CH₃ torsion in 3-fluoro-2-methylthiophene: the A–E splitting

The CH₃ group of 3-fluoro-2-methylthiophene (SMILES Cc1sccc1F) turns about its C–C bond. In cm⁻¹, on 2π-periodic functions,

H = −5.37 d²/dφ² + V, V = 66(1 − cos 3φ)/2 − 10(1 − cos 6φ)/2.

V was fitted to MP2/def2-TZVP energies along a relaxed scan, and F = 5.37 comes from the reduced moment of inertia; the rounded numbers define H.

H mixes the waves exp(imφ) only within a class of m modulo 3. Let E_A and E_E be the lowest levels for m ≡ 0 and m ≡ 1, and bound δ = E_E − E_A. All claims are about this model, not about experiment.

Bounds, including derived ones, are rounded outwards (lower ones down, upper ones up). Widths, ratios and the difference of two Ritz values come from the printed numbers.

With c = cos 3φ, V = 23 − 33c + 10c² ≥ 0. The positive function exp(bc) has local energy Hψ/ψ = V + 48.33(bc − b²(1 − c²)). At b = 0.35 that is 17.07957 − 16.0845c + 15.92042c², least at c = 0.505, so by Barta's inequality both levels are at least 13.01.

In plane waves the diagonal is 5.37m² + 28, and m is coupled to m ± 3 by −16.5 and to m ± 6 by 2.5. For E_E keep the 3 waves m = −2, 1, 4, whose diagonal entries are 49.48, 33.37, 113.92. The lowest eigenvector of this block is about (0.491, 0.860, 0.140), and gives E_E ≤ 21.272.

Since V ≥ 0 and E_E ≤ 21.3, on the omitted waves H − E_E is at least the diagonal matrix 5.37m² − 21.3, which is 112.95 at m = −5, 241.83 at m = 7, 322.38 at m = −8 and 515.7 at m = 10, and larger beyond. Eliminating them (a Schur complement) therefore takes at most Σₘ H_am H_mb/(5.37m² − 21.3) from the block, as a matrix in a and b. The corners lose 16.5²/112.95 + 2.5²/322.38 = 2.4297 at m = −2 and 16.5²/241.83 + 2.5²/515.7 = 1.1379 at m = 4; the off-diagonal entries beside them lose −0.365 and −0.171, and the diagonal loses 0.0812 at m = 1. With 20.934 subtracted from its diagonal, the lowered block has the positive pivots 26.12, 2.387, 0.018. So E_E ≥ 20.934.

Keeping more waves of least |m| in each class gives:

waves | E_A | E_E | δ | width/final δ | time
1 | [1, 28] | ≤ 33.4 | no bound | – | 1 ms
3 | [18.8678, 18.9126] | [20.934, 21.272] | [2.02, 2.41] | 0.18 | 5 ms
5 | [18.8747, 18.8760] | [21.0082, 21.0094] | [2.1322, 2.1347] | 0.0012 | 10 ms
7 | [18.874865, 18.874870] | [21.008308, 21.008339] | [2.133438, 2.133474] | 1.7×10⁻⁵ | 20 ms

With 1 wave the omitted floor, 21.48 at |m| = 2, is not above the rounded upper bound 33.4, so E_E has no Schur bound. Barta's bound misses E_A by 5.9, or 2.8 times δ, and the Schur bound overtakes it with 3 waves. The two levels' brackets separate with 3 waves. The difference of two Ritz values is no bound: with 1 wave it is 5.4. For 3-fluoro-2-methylthiophene the splitting is 63.958 to 63.960 GHz, 0.397 of the free rotor's value 5.37 cm⁻¹.

Changing one thing at a time:

change | waves | E_A | δ | lower end/2.133438
CD₃ (F = 2.73) | 9 | [14.308, 14.309] | [0.3464, 0.3465] | 0.162
CT₃ (F = 1.85) | 9 | [11.850, 11.851] | [0.08862, 0.08863] | 0.0415
cos 6φ term dropped | 7 | [23.380, 23.381] | [2.01918, 2.01920] | 0.946
coefficient 66 lowered to 56 | 7 | [16.189, 16.190] | [2.588, 2.589] | 1.21
coefficient 66 raised to 76 | 7 | [21.337, 21.338] | [1.755, 1.756] | 0.823

Without the term in cos 6φ H is Mathieu's operator with q = 66/48.33 ≈ 1.36561. The deep-well formula 289.98·√(2/π)·q^(3/4)·exp(−4√q) gives 2.727, which is 1.35 times the certified 2.01918.

Gaps and ratios use the printed bounds unless stated. Intermediate decimals and uncertified values are each rounded from full precision. The final splitting is the row with 7 waves.